Moment hierarchy for the spin-1/2 Heisenberg model on the bilayer dice lattice, J = (1, −0.4, 0.2)

Spins 1/2 sit on the infinite bilayer dice lattice. Its 2D cell has six sites (A1, A2, B1 to B4), and B2(1,0) is B2 shifted by (1,0) cells. Each cell's 15 bonds form three symmetry classes:
class 1, J₁ = 1: A1–B2, A1–B2(1,0), A1–B2(0,1), A1–B3, A1–B3(−1,0), A1–B3(0,−1), A2–B1, A2–B1(1,0), A2–B1(0,1), A2–B4, A2–B4(−1,0), A2–B4(0,−1) (in a layer, making separate nets)
class 2, J₂ = −0.4: B1–B2, B3–B4 (rungs, making dimers)
class 3, J₃ = 0.2: A1–A2 (rungs, making dimers)
H = Σ J Sᵢ·Sⱼ counts each bond once, with ħ = 1. Bound the ground-state energy per site, e.

Bounds and proved ranges are rounded outwards (lower ends down, upper ends up), and a tiny safety margin can shift even round values. Gaps and percentages come from the printed numbers.

Let c₁, c₂, c₃ be the means of ⟨S·S⟩ over each class. Then e = 2c₁ − (2/15)c₂ + (1/30)c₃. Squares give a first bound. Their four-spin terms cancel by S×S = iS, and an unbonded pair is given its extreme S·S.
Let S be A1's spin, and L₁ the sum over B2, B2(1,0), B2(0,1), B3, B3(−1,0), B3(0,−1) and L₃ the spin of A2. For U = −4S − 0.5 L₁ + iS×(L₁ + 0.1 L₃) and V = 2 + S·(L₁ + 0.1 L₃),
  0 ≤ U†·U + V² = 16 + 14S·L₁ + 1.19 S·L₃ + L₁² + 0.15 L₁·L₃ + 0.0075 L₃².
On average S·L₁ = 6c₁, S·L₃ = c₃, L₁² ≤ 12, L₁·L₃ ≤ 1.5 and L₃² = 0.75, so 84c₁ + 1.19 c₃ ≥ −28.230625.
Multiplying by 1/42 gives e ≥ −0.67216 + R, with the remainder R = −0.13334 c₂ + 0.005 c₃ (rounded away from zero). Since c₂ ≤ 1/4 and c₃ ≥ −3/4, R ≥ −0.03709. So e ≥ −0.7093.

Any state bounds e from above. These repeat a unit along the given cell vectors, perhaps with commuting or disjoint gates on top, so that interval arithmetic can evaluate them on the infinite lattice.
optimized unit | repeated by | e ≤
six unentangled spins | (1,0) (0,1) | −0.525 + 10⁻⁶
six spins with 15 commuting gates exp(−iθSᶻSᶻ), one a bond, in local axes | (1,0) (0,1) | −0.6450
two 12-site clusters | (2,−2) (1,1) | −0.6151
two 12-site clusters joined by six 4-site gates | (2,−2) (1,1) | −0.6482

The matrix ⟨P†Q⟩ over any list of operators is positive semidefinite in every state. A ground state averaged over symmetries keeps its energy, so entries can be equated under translations and 24 point operations, and many vanish or coincide by spin symmetries and time reversal. Optimizing over the remaining entries, or moments, is a semidefinite program, whose dual certificate is verified in interval arithmetic. Lists are centred on A1 and B1, with 1 included, and reach is the sum of an operator's sites' distances from the centre, in bonds. For example, with A1, B2, A2 as sites 0 to 2, the matrix's real part, summed over components, includes
P \ Q | S₀ | S₁ | S₂ | iS₀×S₁ | iS₀×S₂
S₀ | 3/4 | c₁ | c₃ | −c₁ | −c₃
S₁ | c₁ | 3/4 | ⟨S₁·S₂⟩ | c₁ | 0
S₂ | c₃ | ⟨S₁·S₂⟩ | 3/4 | 0 | c₃
iS₀×S₁ | −c₁ | c₁ | 0 | 3/8 − (1/2)c₁ | (1/2)⟨S₁·S₂⟩
iS₀×S₂ | −c₃ | 0 | c₃ | (1/2)⟨S₁·S₂⟩ | 3/8 − (1/2)c₃

rung | operators added (how many at each centre) | moments | e ≥ | relative gap to −0.6482 | uncertified c₁, c₂, c₃ | seconds
1 | Sᵢ to reach 1 (8+5) | 8 | −1.5751 | 143% | −0.750, 0.750, 0.750 | <0.1
2 | Sᵢ to reach 4 (74+74) | 68 | −1.5751 | 143% | −0.750, 0.750, 0.750 | <0.1
3 | Sᵢ·Sⱼ on bonds to reach 3 (31+25) | 109 | −0.9789 | 51% | −0.477, 0.245, 0.214 | 0.1
4 | Sᵢ×Sⱼ on bonds to reach 5 (73+73) | 339 | −0.7044 | 8.7% | −0.341, 0.203, 0.151 | 0.5
5 | rank-2 SᵢSⱼ on bonds to reach 3 (31+25) | 339 | −0.7044 | 8.7% | −0.341, 0.203, 0.151 | 0.5
6 | products of spins two steps apart to reach 2 (99+63) | 879 | −0.6739 | 4.0% | −0.325, 0.214, 0.146 | 1
7 | three-spin products to reach 2 (84+24) | 1222 | −0.6707 | 3.5% | −0.324, 0.203, 0.142 | 3
8 | Sᵢ to reach 6 (164+164); Sᵢ·Sⱼ on bonds to reach 9 (229+232); Sᵢ×Sⱼ on bonds to reach 7 (145+136); rank-2 SᵢSⱼ on bonds to reach 7 (145+136); three-spin products to reach 4 (228+132) | 4422 | −0.6672 | 2.9% | −0.323, 0.200, 0.146 | 70
Rank 2 is the symmetric traceless part of the tensor product, and pairs two steps apart get all three products. Three-spin products live on connected triples, as Sᵢ(Sⱼ·Sₖ) and Sᵢ·(Sⱼ×Sₖ). The levels of a six-arm star require 6c₁ ≥ −2, but rungs 1, 2, 3, 4 and 5 have −4.500, −4.500, −2.862, −2.046 and −2.046. Rung 6 has −1.950.

Starting from rung 7's −0.6707, each group of operators is either dropped or extended by one shell, and the extensions' gains were used to choose rung 8:
operators | e ≥ if dropped | next reach (how many) | moments | e ≥ if extended
Sᵢ | −0.6802 | 5 (116+113) | 1610 | −0.6704
Sᵢ·Sⱼ on bonds | −0.6709 | 5 (73+73) | 1422 | −0.6706
Sᵢ×Sⱼ on bonds | −0.6838 | 7 (145+136) | 1751 | −0.6698
rank-2 SᵢSⱼ on bonds | −0.6707 | 5 (73+73) | 1422 | −0.6707
products of spins two steps apart | −0.6739 | 4 (378+333) | 2750 | −0.6698
three-spin products | −0.6739 | 3 (180+108) | 1479 | −0.6684
Dropping Sᵢ×Sⱼ on bonds costs most, 0.0131 or 58% of that rung's gap. Of the extensions that were run, that of three-spin products gains most, 0.0023 or 10% of that rung's gap. Adding Sᵢ·Sⱼ on bonds gained 0.5962 at first, but only 0.0002 of that is lost by dropping them now.

Rung 8 raises the −0.7093 worked out above to −0.6672, with a separate certificate that isn't printed. So −0.6672 ≤ e ≤ −0.6482, which is 0.1232 to 0.1422 below the unentangled state's −0.525. Diagonalizing 18 sites with periods (1,1) (1,−2) gives an uncertified −0.6857, which the lower bound rules out for the infinite lattice. Minimizing and maximizing a mean under rung 7 and e ≤ −0.6482 bounds it too.
symmetry-averaged mean | rung 8, uncertified | best trial state | proved range
c₁ | −0.323 | −0.313 | −0.325 to −0.310
c₂ | 0.200 | 0.203 | −0.010 to 0.242
c₃ | 0.146 | 0.162 | −0.087 to 0.233
S·S on A1–B1 (2 steps) | −0.176 | not run | −0.250 to 0.048
S·S on A1–A1(1,0) (2 steps) | 0.197 | not run | 0.119 to 0.237
S·S on A1–B2(1,1) (3 steps) | −0.197 | not run | −0.272 to −0.094
S·S on A1–A2(1,0) (3 steps) | 0.149 | not run | not run
S·S on A1–B1(1,1) (4 steps) | −0.177 | not run | not run

At other values of J₃, rung 7 and a state with commuting gates, its repeating unit and angles chosen afresh for each row, give these bounds, beside the rung's uncertified means:
J₃ | e ≥ | e ≤ | relative gap | c₁ | c₂ | c₃ | S·S on A1–B1
−0.4 | −0.6868 | −0.6632 | 3.6% | −0.32 | 0.21 | 0.18 | −0.20
−0.2 | −0.6811 | −0.6570 | 3.7% | −0.32 | 0.21 | 0.17 | −0.19
0 | −0.6757 | −0.6510 | 3.8% | −0.32 | 0.21 | 0.16 | −0.19
0.4 | −0.6663 | −0.6390 | 4.3% | −0.32 | 0.20 | 0.12 | −0.16
0.6 | −0.6627 | −0.6331 | 4.7% | −0.32 | 0.18 | 0.09 | −0.14
1 | −0.6600 | −0.6330 | 4.3% | −0.32 | 0.09 | −0.05 | −0.02